Two coupled potential curves

(a) A particle on the line with two internal states has H = −d²/dx² + [[V₁, C], [C, V₂]] (ħ²/2m = 1), with V₁ = 4x² + x, V₂ = 4x² − 4x + 4 and C = x/2. Enclose its lowest energy E₀.
(b) As in (a), with C = x.
(c) As in (a), with C = 2x.

Bounds are rounded outwards (lower ones down, upper ones up). Gaps and percentages come from the rounded numbers as printed.

(a) Each channel obeys −d²/dx² ≥ W′ − W² with a W of its own. So with Uᵢ = Vᵢ + Wᵢ′ − Wᵢ², H ≥ E if U₁ > E and (U₁ − E)(U₂ − E) ≥ C² everywhere.

Take W₁ = W₂ = 5x/3, and E = 4/3. Then
  U₁ − E = 11x²/9 + x + 1/3 = (3/4)(x + 2/3)² + 17x²/36
  U₂ − E = 11x²/9 − 4x + 13/3
  (U₁ − E)(U₂ − E) − C² = 121x⁴/81 − 11x³/3 + 157x²/108 + 3x + 13/9 = (121/81)(x² − 27x/22 − 3/5)² + (3/17)(x + 34/15)² + 3763x²/4590
so E₀ ≥ 4/3 > 1.33.

Upper bound. Put exp(−a(x − bᵢ)²/2) in channel i, with overlap exp(−a(b₁ − b₂)²/4). For a = 2, b₁ = −1/5 and b₂ = 4/5, the channels' energies are 1 + 1 − 1/25 = 49/25 and 1 + 1 + 84/25 = 134/25, and their coupling is 3e^(−1/2)/20. So E₀ ≤ 183/50 − √((17/10)² + 9/(400e)) < 1.96.

So 1.33 ≤ E₀ ≤ 1.96, a gap of 32% of the height above the lower adiabatic curve's minimum (1.99). Numerically (uncertified) E₀ ≈ 1.929. On the same scale the lower bound misses it by 30%, and the upper by 1.6%.

(b) Take W₁ = W₂ = 5x/3, and E = 4/3. Then
  U₁ − E = 11x²/9 + x + 1/3 = (3/4)(x + 2/3)² + 17x²/36
  U₂ − E = 11x²/9 − 4x + 13/3
  (U₁ − E)(U₂ − E) − C² = 121x⁴/81 − 11x³/3 + 19x²/27 + 3x + 13/9 = (121/81)(x² − 27x/22 − 3/4)² + (25/36)(x + 9/50)² + 349/600
so E₀ ≥ 4/3 > 1.333.

Take W₁ = 19x/10 + 1/4 and W₂ = 8x/5 − 4/5, and E = 9/5. Then
  U₁ − E = 39x²/100 + x/20 + 3/80 = (1/60)(x + 3/2)² + 28x²/75
  U₂ − E = 36x²/25 − 36x/25 + 79/25
  (U₁ − E)(U₂ − E) − C² = 351x⁴/625 − 306x³/625 + 134x²/625 + 13x/125 + 237/2000 = (351/625)x²(x − 17/39)² + (7/65)(x + 169/350)² + 32687/350000
so E₀ ≥ 9/5 = 1.8.

For a = 2, b₁ = −1/6 and b₂ = 5/6, the channels' energies are 1 + 1 − 1/18 = 35/18 and 1 + 1 + 31/9 = 49/9, and their coupling is e^(−1/2)/3. So E₀ ≤ 133/36 − √((7/4)² + 1/(9e)) < 1.933.

So 1.800 ≤ E₀ ≤ 1.933, a gap of 6.8% of the height above the lower adiabatic curve's minimum (1.97). Numerically (uncertified) E₀ ≈ 1.9036. On the same scale the lower bounds 1.333 and 1.800 miss it by 29% and 5.3%, and the upper by 1.5%.

(c) Take W₁ = W₂ = 3x/2, and E = 6/5. Then
  U₁ − E = 7x²/4 + x + 3/10 = (7/4)(x + 2/7)² + 11/70
  U₂ − E = 7x²/4 − 4x + 43/10
  (U₁ − E)(U₂ − E) − C² = 49x⁴/16 − 21x³/4 + x²/20 + 31x/10 + 129/100 = (49/16)(x² − 6x/7 − 1/2)² + (69/80)(x + 19/69)² + 50671/110400
so E₀ ≥ 6/5 = 1.2.

Take W₁ = 7x/4 + 1/4 and W₂ = 3x/2 − 3/4, and E = 3/2. Then
  U₁ − E = 15x²/16 + x/8 + 3/16 = (1/48)(x + 3)² + 11x²/12
  U₂ − E = 7x²/4 − 7x/4 + 55/16
  (U₁ − E)(U₂ − E) − C² = 105x⁴/64 − 91x³/64 − 171x²/256 + 13x/128 + 165/256 = (105/64)(x² − 13x/30 − 1/3)² + (113/960)(x − 715/452)² + 19405/115712
so E₀ ≥ 3/2 = 1.5.

For a = 2, b₁ = 0 and b₂ = 1, the channels' energies are 1 + 1 = 2 and 1 + 1 + 4 = 6, and their coupling is e^(−1/2). So E₀ ≤ 4 − √(2² + 1/e) = 4 − √(4 + 1/e) < 1.92.

So 1.50 ≤ E₀ ≤ 1.92, a gap of 22% of the height above the lower adiabatic curve's minimum (1.88). Numerically (uncertified) E₀ ≈ 1.799. On the same scale the lower bounds 1.20 and 1.50 miss it by 32% and 16%, and the upper by 6.4%.